Weighted clusters for the mixed-spin (1, 1/2) XY model on a bond-depleted triangular lattice, J = (1, 0.4, −0.6, 0.6), Δ = 0

Spins 1 (A sites) and 1/2 (B sites) sit on an infinite triangular lattice with 1/3 of its bonds removed. Its 2D cell has four sites (A1, A2, B1, B2), and A2(−1,0) is A2 shifted by (−1,0) cells. Each cell's eight bonds form four symmetry classes:
class 1, J₁ = 1: A1–A2, A1–A2(−1,0) (making chains)
class 2, J₂ = 0.4: A1–B2, A2–B1(1,0) (making dimers)
class 3, J₃ = −0.6: A1–B1, A2–B2 (making dimers)
class 4, J₄ = 0.6: A1–B1(0,1), A2–B2(0,−1) (making dimers)
H = Σ J (SˣᵢSˣⱼ + SʸᵢSʸⱼ + Δ SᶻᵢSᶻⱼ) counts each bond once, with Δ = 0 and ħ = 1. Bound the ground-state energy per site, e.

Bounds are rounded outwards (lower ones down, upper ones up), and the levels in the term-by-term sum down. Unless stated otherwise, gaps and percentages come from the printed numbers.

Let t₁, t₂, t₃, t₄ be the means of ⟨SˣSˣ + SʸSʸ⟩ over each class and z₁, z₂, z₃, z₄ those of ⟨SᶻSᶻ⟩ over each class. Then e = 0.5 t₁ + 0.2 t₂ − 0.3 t₃ + 0.3 t₄. One bond splits by its total Sᶻ, with levels ±√2, 0, −1, 1, 0 in class 1; ±√0.08, 0 in class 2; ±√0.18, 0 in classes 3 and 4. Term by term, e ≥ −(1/2) × 1.4143 − (1/2) × 0.2829 − 0.4243 = −1.2729.

Any state bounds e from above. These repeat a unit along the given cell vectors, perhaps with commuting or disjoint gates on top, so that interval arithmetic can evaluate them on the infinite lattice.
optimized unit | repeated by | e ≤
eight unentangled spins | (1,0) (0,2) | −0.9 + 10⁻⁶
eight spins with 16 commuting gates exp(−iθSᶻSᶻ), one a bond, in local axes | (1,0) (0,2) | −0.9433
two 12-site clusters | (3,0) (0,2) | −0.9371
two 12-site clusters joined by six 3-site gates | (3,0) (1,2) | −0.9460

For Anderson's cluster bound, spread one cell's total couplings, 2 for t₁, 0.8 for t₂, −1.2 for t₃, 1.2 for t₄, 0 for z₁, 0 for z₂, 0 for z₃ and 0 for z₄, over the matching terms in a cluster, to make an operator W. Averaged over its symmetry copies, ⟨W⟩ = 4e in the ground state, so e ≥ λ/4 for its lowest eigenvalue λ. The weights can be tuned, and other terms added with weights that cancel over equivalent places, since neither changes that average. These are five of 38 clusters tried with tuned weights, each the best trade-off of bound and simplicity in its size range, except IV, picked as a weaker contrast:
I, A1 with four of its five neighbours: A1, A2(−1,0), B1, A2, B1(0,1)
II, A1 with its five neighbours and one further site: A1, A2(−1,0), B1, B2, A2, B1(0,1), B1(1,0)
III, a triangle with six of its seven neighbours: A1, A2, B2, B1, A2(−1,0), A1(1,0), B1(1,0), B1(0,1), A2(0,1)
IV, a class-2 bond with its five neighbours and two further sites: A1, B2, A2, B1, A2(−1,0), B1(0,1), A2(0,1), A1(0,1), B1(1,0)
V, a triangle with its seven neighbours and one further site: A1, A2, B2, B1, A2(−1,0), A1(1,0), B1(1,0), B1(0,1), A2(0,1), B2(0,−1), B1(1,1)

The table has certified lower bounds on e, with the number of free weights in brackets. The gap is from a row's best bound to the best trial state's energy, relative to that energy's magnitude, 0.9460.
cluster | sites | bonds by class | equal weights | tuned weights | added one- and two-site terms | added three-site terms | gap | seconds
I | 5 | 2+1+1+1 | −1.0423 | −1.0417 (2) | −1.0377 (5) | none free | 9.7% | 0.2
II | 7 | 2+3+2+1 | −1.0218 | −1.0105 (8) | −1.0089 (15) | −1.0089 (27) | 6.6% | 0.8
III | 9 | 3+3+3+2 | −1.0115 | −0.9905 (14) | −0.9851 (34) | −0.9851 (75) | 4.1% | 9
IV | 9 | 3+3+3+2 | −1.0207 | −0.9949 (14) | −0.9901 (34) | −0.9900 (69) | 4.7% | 12
V | 11 | 3+4+3+4 | −0.9978 | −0.9821 (20) | −0.9785 (62) | not run | 3.4% | 42
On V, tuned weights close 30% of the gap from −0.9978 and added one- and two-site terms 6.9%.

Number the sites of II from 1 to 7. Each row's terms share its weight evenly.
for | terms | equal weight | mean in a ground state of that W | tuned weight
t₁ | 1–2 | 1 | −1.142 | 1.3
t₁ | 1–5 | 1 | −1.097 | 0.7
t₂ | 1–4 | 4/15 | −0.511 | 1.4
t₂ | 2–3 | 4/15 | −0.589 | −1
t₂ | 5–7 | 4/15 | −0.580 | 0.4
t₃ | 1–3 | −0.6 | 0.544 | −1.7
t₃ | 4–5 | −0.6 | 0.609 | 0.5
t₄ | 1–6 | 1.2 | −0.591 | 1.2
z₁ | 1–2 | 0 | −0.164 | −0.3
z₁ | 1–5 | 0 | −0.141 | 0.3
z₂ | 1–4 | 0 | −0.026 | −0.5
z₂ | 2–3 | 0 | −0.092 | 1
z₂ | 5–7 | 0 | −0.090 | −0.5
z₃ | 1–3 | 0 | −0.051 | −0.6
z₃ | 4–5 | 0 | −0.118 | 0.6
z₄ | 1–6 | 0 | −0.101 | 0
Equal weights let t₁ be −1.142 on 1–2 but −1.097 on the equivalent 1–5. Tuning gives these two terms the weights 1.3 and 0.70, and both means become −1.118 in a mixture of the tuned W's lowest states. For total Sᶻ = 0, 1, 2, 3, 4, W's lowest levels are −4.0422, −4.0314, −3.7913, −3.1459, −1.9032, and no other sector goes below the least of them. With these rounded weights, interval Cholesky factorization proves W ≥ −4.0423, so e ≥ −1.0106. The table's −1.0105 comes from a separate certificate, with the weights tuned to seven decimals.

That optimum still tells apart operators that the lattice makes equivalent. Added terms equalize the sets (a) and (b) in turn, each the best of up to four tried, using three of the seven further free weights.
set | added terms | mean just before its turn | weight
(a) | (Sᶻ₁)² | 0.492 | 0.3
(a) | (Sᶻ₂)² | 0.458 | −0.2
(a) | (Sᶻ₅)² | 0.464 | −0.1
(b) | SˣSˣ + SʸSʸ on 1–7 | 0.517 | −0.4
(b) | SˣSˣ + SʸSʸ on 2–4 | 0.540 | 0.4
The 16 earlier weights are now 1.5, 0.5, 1.5, −0.4, −0.3, −0.9, −0.3, 1.2, −0.4, 0.4, −0.5, 0.4, 0.1, 0.3, −0.3, 0. With this rounding, W ≥ −4.0364, so e ≥ −1.0091, a gain of 0.0015. With unrounded weights, the two steps bring 50% and 50% of the gain. The table's −1.0089 comes from a separate certificate, with all 15 free weights tuned to seven decimals.

The best lower bound is the table's entry for V with added one- and two-site terms, whose certificate isn't printed. So −0.9785 ≤ e ≤ −0.9460, which is 0.0460 to 0.0785 below the unentangled state's −0.9. Quantum Monte Carlo on 896 sites at temperature 1/20 gives an uncertified −0.9536 ± 0.0003, 77% of the way from the lower bound to the upper.
uncertified mean | optimum of cluster V | best trial state | difference × coefficient in e
t₁ | −1.0906 | −1.0731 | 0.0088
t₂ | −0.5327 | −0.5133 | 0.0039
t₃ | 0.5463 | 0.5321 | 0.0043
t₄ | −0.5424 | −0.4906 | 0.0155
z₁ | −0.1176 | −0.1112 | 0.0000
z₂ | −0.0409 | −0.0256 | 0.0000
z₃ | −0.0547 | −0.0446 | 0.0000
z₄ | −0.0559 | −0.0202 | 0.0000
The last column adds up to 0.0325, which is cluster V's gap.

Retuning cluster III, without added terms, at other values of Δ gives these bounds, beside some of its uncertified means:
Δ | e ≥ | z₁ | z₂ | z₃ | z₄
−0.6 | −0.9562 | −0.09 | −0.04 | −0.09 | −0.05
−0.4 | −0.9648 | −0.10 | −0.04 | −0.08 | −0.06
−0.2 | −0.9763 | −0.12 | −0.04 | −0.07 | −0.07
0.2 | −1.0075 | −0.15 | −0.05 | −0.05 | −0.08
0.4 | −1.0278 | −0.17 | −0.06 | −0.03 | −0.09
0.8 | −1.0843 | −0.26 | −0.10 | 0.03 | −0.13
Used as a trial state at another Δ, the original ground state has energy e + (0.5 z₁ + 0.2 z₂ − 0.3 z₃ + 0.3 z₄)(Δ), which can't be below that row's bound. Since e ≤ −0.9460, Δ = 0.8 gives 0.5 z₁ + 0.2 z₂ − 0.3 z₃ + 0.3 z₄ ≥ (−1.0843 + 0.9460)/0.8 ≥ −0.173 and Δ = −0.6 gives 0.5 z₁ + 0.2 z₂ − 0.3 z₃ + 0.3 z₄ ≤ (−0.9562 + 0.9460)/(−0.6) ≤ 0.017.